Three-index conditions on a few orbitals: quartet LiSi, (5e, 8o)

The bond length is set to 2.36 Å. H is the Coulomb Hamiltonian of 5 electrons in the 8 natural orbitals of a ⁴A₂ CASSCF/cc-pVDZ solution, with 6 inner orbitals (4 a₁, 1 b₁, 1 b₂) kept full. This finite model is defined by its integrals in double precision, and its lower bounds say nothing about the continuum.

Orbitals (C2v labels; main atomic weights; outer means beyond the valence shells):
1 (a₁): Si 3sσ
2 (a₁): σ on Si; Si 3p 87%, Li 2s 8%
3 (b₁), 4 (b₂): Si 3pπ
5 (b₁), 6 (b₂): outer Si dπ
7 (a₁): outer Si dσ
8 (a₁): outer Si dδ

The determinant Φ with occupations |21110000⟩ and unpaired spins up lies at −296.3270 hartree. E is H's lowest quartet eigenvalue, in millihartree (mEh) from there, and −E will be called the correlation energy. On which orbitals must T1 and T2′ be imposed to mend the DQG lower bound?

Energy bounds are rounded outwards (lower ones down, upper ones up). The gaps and percentages that follow come from the printed numbers.

⟨H⟩ is linear in the one- and two-electron density matrices (the moments), so its minimum under conditions that every state obeys is a lower bound, here certified in interval arithmetic. The minimizing moments are called the optimum. With annihilators a, occupations n = a†a and their total N, ⟨B†B⟩ ≥ 0 for any linear combination B of monomials aa (D), a†a† (Q) or a†a (G). For aaa (T1) or a†aa (T2), the three-electron terms cancel in ⟨B†B + BB†⟩ ≥ 0. T2′ is ⟨B†B + CC†⟩ ≥ 0, where C is of type a†aa and B adds single annihilators to it. With S_z = S = 3/2, the sum rules are ⟨X(N↑ − 4)⟩ = ⟨X(N↓ − 1)⟩ = ⟨XS₊⟩ = 0 for X = 1 or a†a.

Full CI (144 ⁴A₂ functions) gives a state Ψ with the leading weights |21110000⟩ 0.947, |11110010⟩ 0.0092, |11110001⟩ 0.0080, |12011000⟩ 0.0067, |12100100⟩ 0.0067, |10211000⟩ 0.0055 and occupations 1.950, 0.997, 0.995, 0.995, 0.019, 0.019, 0.016, 0.011. Ψ proves E ≤ −45.1095 and is numerically exact, so a lower bound's gap to that is its own slack. DQG gives E ≥ −47.26 in 1.5 s, a gap of 2.1505 mEh, or 4.8% of the correlation energy.

Restricted to k orbitals, T1 and T2′ are matrices with one row for each operator, or C(2k,3) + 2k C(2k,2) + 2k rows. The DQG optimum, with (uncertified) occupations 1.945, 0.997, 0.995, 0.995, 0.020, 0.020, 0.017, 0.012, violates them by over 10⁻⁵ on 2 of the 28 pairs, 16 of the 56 triples and 44 of the 70 quadruples of orbitals. An eigenvalue is the least value of a condition's mean square over B with coefficients of norm 1. Each line below adds the conditions on one of the most violated sets to DQG, or on all sets of a size at once, as separate matrices.
orbitals | rows | lowest eigenvalue | E ≥ | DQG gap closed
{2,3} | 32 | −0.00048 | −47.25 | 0.5%
{2,4} | 32 | −0.00048 | −47.25 | 0.5%
{3,4,8} | 116 | −0.0020 | −47.15 | 5.1%
{2,3,4} | 116 | −0.0020 | −47.18 | 3.7%
{1,2,3} | 116 | −0.0010 | −47.25 | 0.5%
{1,2,3,5} | 288 | −0.0026 | −47.088 | 8.0%
{1,2,4,6} | 288 | −0.0026 | −47.088 | 8.0%
{3,4,5,6} | 288 | −0.0025 | −47.18 | 3.7%
{2,3,5,8} | 288 | −0.0022 | −47.16 | 4.7%
all pairs | 896 | – | −47.25 | 0.5%
all triples | 6496 | – | −47.080 | 8.4%

Now grow the best of those quadruples, 1 [Si 3sσ], 2 [σ on Si], 3 [Si 3pπ] and 5 [outer Si dπ], by adding each time the orbital that exposes the lowest eigenvalue. The DQG optimum violates T1 on the set. Take B₁ = a₃↑a₂↑a₁↓ and B₂ = a₅↑a₃↓a₃↑ (braces are anticommutators).
rounded mean of | Ψ | DQG
{B₁†, B₁} = n₁↓n₂↑n₃↑ + (1−n₁↓)(1−n₂↑)(1−n₃↑) = 1 − n₁↓ − n₂↑ − n₃↑ + n₁↓n₂↑ + n₁↓n₃↑ + n₂↑n₃↑ | 0.9478 | 0.9469
{B₂†, B₂} = n₃↑n₃↓n₅↑ + (1−n₃↑)(1−n₃↓)(1−n₅↑) | 0.0057 | 0.0031
{B₁†, B₂} = [n₃↑ + (1−n₃↑)]a†₁↓a†₂↑a₅↑a₃↓ = a†₁↓a†₂↑a₅↑a₃↓ | −0.0725 | −0.0729
In the last column the cross term's size exceeds the Cauchy–Schwarz limit √(0.9469×0.0031) = 0.0542. For B = B₁ + 10B₂, ⟨B†B + BB†⟩ = 0.9469 + 100×0.0031 − 20×0.0729 = −0.2011, against 0.0678 in Ψ.
The DQG optimum violates T2′ on the set. Take B₁ = a†₃↓a₃↑a₂↑ and B₂ = a†₁↓a₅↑a₃↑.
rounded mean of | Ψ | DQG
{B₁†, B₁} = n₂↑n₃↑(1−n₃↓) + (1−n₂↑)(1−n₃↑)n₃↓ = n₃↓ + n₂↑n₃↑ − n₂↑n₃↓ − n₃↑n₃↓ | 0.9633 | 0.9651
{B₂†, B₂} = (1−n₁↓)n₃↑n₅↑ + n₁↓(1−n₃↑)(1−n₅↑) | 0.0066 | 0.0044
{B₁†, B₂} = [n₃↑ + (1−n₃↑)]a†₁↓a†₂↑a₅↑a₃↓ = a†₁↓a†₂↑a₅↑a₃↓ | −0.0725 | −0.0729
In the last column the cross term's size exceeds the Cauchy–Schwarz limit √(0.9651×0.0044) = 0.0652. For B = B₁ + 11B₂, ⟨B†B + BB†⟩ = 0.9651 + 121×0.0044 − 22×0.0729 = −0.1063, against 0.1669 in Ψ. With 288 rows on {1,2,3,5} (1.7 s), E ≥ −47.088: 8.0% of the DQG gap is closed.

Adding orbital 4, 6, 7 or 8 would expose an eigenvalue of −0.0025, −0.00019, −0.0014 or −0.0040, so 8 [outer Si dδ] is next. The previous optimum violates T1 on the enlarged set. Take B₁ = a₈↑a₅↑a₂↓ and B₂ = a₈↑a₃↑a₁↓.
rounded mean of | Ψ | optimum
{B₁†, B₁} = n₂↓n₅↑n₈↑ + (1−n₂↓)(1−n₅↑)(1−n₈↑) = 1 − n₂↓ − n₅↑ − n₈↑ + n₂↓n₅↑ + n₂↓n₈↑ + n₅↑n₈↑ | 0.9603 | 0.9618
{B₂†, B₂} = n₁↓n₃↑n₈↑ + (1−n₁↓)(1−n₃↑)(1−n₈↑) | 0.0092 | 0.0058
{B₁†, B₂} = [n₈↑ + (1−n₈↑)]a†₂↓a†₅↑a₃↑a₁↓ = a†₂↓a†₅↑a₃↑a₁↓ | −0.0804 | −0.0816
In the last column the cross term's size exceeds the Cauchy–Schwarz limit √(0.9618×0.0058) = 0.0747. For B = B₁ + 10B₂, ⟨B†B + BB†⟩ = 0.9618 + 100×0.0058 − 20×0.0816 = −0.0902, against 0.2723 in Ψ.
The previous optimum violates T2′ on the enlarged set. Take B₁ = a†₂↑a₈↑a₃↓, B₂ = a†₃↑a₈↑a₂↓ and B₃ = a†₅↑a₈↑a₁↓.
rounded mean of | Ψ | optimum
{B₁†, B₁} = (1−n₂↑)n₃↓n₈↑ + n₂↑(1−n₃↓)(1−n₈↑) = n₂↑ − n₂↑n₃↓ − n₂↑n₈↑ + n₃↓n₈↑ | 0.9665 | 0.9672
{B₂†, B₂} = n₂↓(1−n₃↑)n₈↑ + (1−n₂↓)n₃↑(1−n₈↑) | 0.9654 | 0.9659
{B₃†, B₃} = n₁↓(1−n₅↑)n₈↑ + (1−n₁↓)n₅↑(1−n₈↑) | 0.0143 | 0.0107
{B₁†, B₂} = −[n₈↑ + (1−n₈↑)]a†₃↑a†₃↓a₂↓a₂↑ = −a†₃↑a†₃↓a₂↓a₂↑ | 0.0061 | 0.0063
{B₁†, B₃} = −[n₈↑ + (1−n₈↑)]a†₃↓a†₅↑a₂↑a₁↓ = −a†₃↓a†₅↑a₂↑a₁↓ | 0.0725 | 0.0721
{B₂†, B₃} = −[n₈↑ + (1−n₈↑)]a†₂↓a†₅↑a₃↑a₁↓ = −a†₂↓a†₅↑a₃↑a₁↓ | 0.0804 | 0.0816
For B = B₁ + B₂ − 11B₃, the last column gives ⟨B†B + BB†⟩ = 0.9672 + 0.9659 + 121×0.0107 + 2×0.0063 − 22×0.0721 − 22×0.0816 = −0.1410, against 0.3106 in Ψ. With 580 rows on {1,2,3,5,8} (2.6 s), E ≥ −46.865: 18% of the DQG gap is closed.

Adding orbital 4, 6 or 7 would expose an eigenvalue of −0.0030, −0.00085 or −0.0023, so 4 [Si 3pπ] is next. The previous optimum violates T1 on the enlarged set. For B = a₈↑a₄↑a₃↑, {B†, B} = n₃↑n₄↑n₈↑ + (1−n₃↑)(1−n₄↑)(1−n₈↑) = 1 − n₃↑ − n₄↑ − n₈↑ + n₃↑n₄↑ + n₃↑n₈↑ + n₄↑n₈↑ has the mean 0.00192 in Ψ, but −0.00019 in that optimum.
The previous optimum violates T2′ on the enlarged set. For B = a†₃↓a₈↑a₄↑, {B†, B} = (1−n₃↓)n₄↑n₈↑ + n₃↓(1−n₄↑)(1−n₈↑) = n₃↓ − n₃↓n₄↑ − n₃↓n₈↑ + n₄↑n₈↑ has the mean 0.0014 in Ψ, but −0.0019 in that optimum. With 1,024 rows on {1,2,3,4,5,8} (3.7 s), E ≥ −46.527: 34% of the DQG gap is closed.

Adding orbital 6 or 7 would expose an eigenvalue of −0.0025 or −0.0016, so 6 [outer Si dπ] is next. With 1,652 rows on {1,2,3,4,5,6,8} (6.9 s), E ≥ −45.976: 60% of the DQG gap is closed.

Orbital 7 [outer Si dσ] comes last. With 2,496 rows on {1,2,3,4,5,6,7,8} (16 s), E ≥ −45.1155: 99.7% of the DQG gap is closed, and 0.0060 mEh (0.013% of the correlation energy) is left.

So 7 of the 8 orbitals, with 66% of the rows, bring 60% of what all 8 gain.